Barta bounds for the 4fφ level of ClH¹⁷⁺ at R = 0.8

An electron in ℝ³ has H = −½Δ − 17/r_A − 1/r_B in atomic units, with A and B fixed 0.8 apart. With ξ = (r_A+r_B)/0.8 and η = (r_B−r_A)/0.8, 4fφ is ρ³e^(3iφ)f(ξ)g(η), in cylindrical ρ and φ, where f has no node and g has no node. We enclose its energy E without any integral.

Bounds are rounded outwards (lower ones down, upper ones up). Gaps come from the printed bounds.

The atomic ψ = ρ³e^(3iφ)exp(−(17/4)r_A) has Hψ/ψ = −289/32 − 1/r_B, which has no floor. With both cusps, ρ³e^(3iφ)exp(−(17/4)r_A − (1/4)r_B) has Hψ/ψ = −145/16 − (17/16)cos θ, where AB subtends θ at the electron, so −81/8 ≤ E ≤ −8.

For E = −(25/8)p², 2r_Ar_B(H−E) acts on fg as the sum of
X = −(ξ²−1)∂² − 8ξ∂ + p²(ξ²−1) − 14.4ξ and Y = −(1−η²)∂² + 8η∂ + p²(1−η²) − 12.8η.
X's lowest eigenvalue α and Y's lowest β grow with p and cancel at 4fφ, so α + β ≥ 0 at some p proves E ≥ −(25/8)p². By Barta's inequality they lie within the ranges of Xf/f and Yg/g for positive trial functions.

From below, take p = 1.78, t = (ξ−1)/(ξ+1) in [0,1), and f = (ξ+1)^(0.05) e^(−1.78ξ)h(t). Then Xf/f has the term (3.56×4.05 − 14.4)ξ ≥ 0.018, and the rest is −0.378 − 0.1525t − [t(1−t)²h″ + (4 − 9.02t − 2.1t²)h′]/h. Put h = exp(∫v dt) with v = 0.01. That makes the rest
−0.418 − 0.0624t + 0.0212t² − 0.0001t³,
which runs from −0.4180 at t = 0 to −0.4593 at 1. Adding the ξ term's 0.018, α ≥ −0.442.
Put g = exp(∫v dη) with v = 1.61 + 0.07η. Then Yg/g = 3.1684 − 12.8η − 3.1684η² − (1−η²)(2.6621 + 0.2254η + 0.0049η²) + 8η(1.61 + 0.07η)
= 0.5063 − 0.1454η + 0.0488η² + 0.2254η³ + 0.0049η⁴,
whose turning and end values are 0.4800 at η = −1, 0.5640 at −0.55, 0.4705 at 0.40 and 0.6400 at 1. So β ≥ 0.470, α + β ≥ 0.028, and E ≥ −(25/8)(1.78)² ≥ −9.902. Here and below, coefficients are shown rounded, but each step and value uses the exact ones.

From above, take p = 1.772, and f = (ξ+1)^(0.06) e^(−1.772ξ)h(t). Then Xf/f has the term (3.544×4.06 − 14.4)ξ ≤ −0.01136, and the rest is −0.4526 − 0.1836t − [t(1−t)²h″ + (4 − 8.968t − 2.12t²)h′]/h. Put h = exp(∫v dt) with v = 0.02. That makes the rest
−0.5326 − 0.0046t + 0.0432t² − 0.0004t³,
whose turning and end values are −0.5326 at t = 0, −0.5328 at 0.05 and −0.4945 at 1. Adding the ξ term's −0.01136, α ≤ −0.505.
Put g = exp(∫v dη) with v = 1.62 + 0.04η. Then Yg/g = 3.1400 − 12.8η − 3.1400η² − (1−η²)(2.6644 + 0.1296η + 0.0016η²) + 8η(1.62 + 0.04η)
= 0.4756 + 0.0304η − 0.1572η² + 0.1296η³ + 0.0016η⁴,
whose turning and end values are 0.1600 at η = −1, 0.4772 at 0.11, 0.4647 at 0.69 and 0.4800 at 1. So β ≤ 0.480, α + β ≤ −0.025, and E ≤ −(25/8)(1.772)² ≤ −9.812.

At p = 1.78, α's floor −0.442 becomes −0.52 without the coefficient 0.01. At p = 1.78, β's floor 0.470 becomes −12.24 without the coefficient 1.61 and −0.08 without the coefficient 0.07. Without (ξ+1)^(0.05), Xf/f would fall like −0.16ξ and give no bound.

Tuning p and the polynomials in the two exponents, of the listed degrees in t and η, gives these bounds on E. It starts from a fit to the finite-difference results below. The slack is how far the floors lie under α and β at the true p.
degrees | lower | upper | gap/(−E) | slack under α, β | time
0, 0 | −23.2 | −4.4 | 191% | 0.1, 13 | 2 ms
0, 1 | −10.13 | −9.79 | 3.5% | 0.1, 0.5 | 30 ms
1, 2 | −9.865 | −9.846 | 0.19% | 0.0004, 0.02 | 50 ms
1, 3 | −9.8558 | −9.8501 | 0.058% | 0.0004, 0.003 | 50 ms
2, 4 | −9.85411 | −9.85397 | 0.0014% | 2×10⁻⁵, 0.0002 | 60 ms
3, 6 | −9.85402107 | −9.85402027 | 8.1×10⁻⁶% | <10⁻⁶, <10⁻⁶ | 70 ms

Finite differences, uncertified, give E ≈ −9.85402 and α = −β ≈ −0.4799. At degree 2, the best Yg/g touches its floor at −1.00 (weight 0.07) and 0.41 (weight 0.93), the weights being the Lagrange multipliers of the search for the highest floor. As a distribution these have ⟨η⟩ = 0.31 and ⟨η²⟩ = 0.23, against the true 0.33 and 0.19.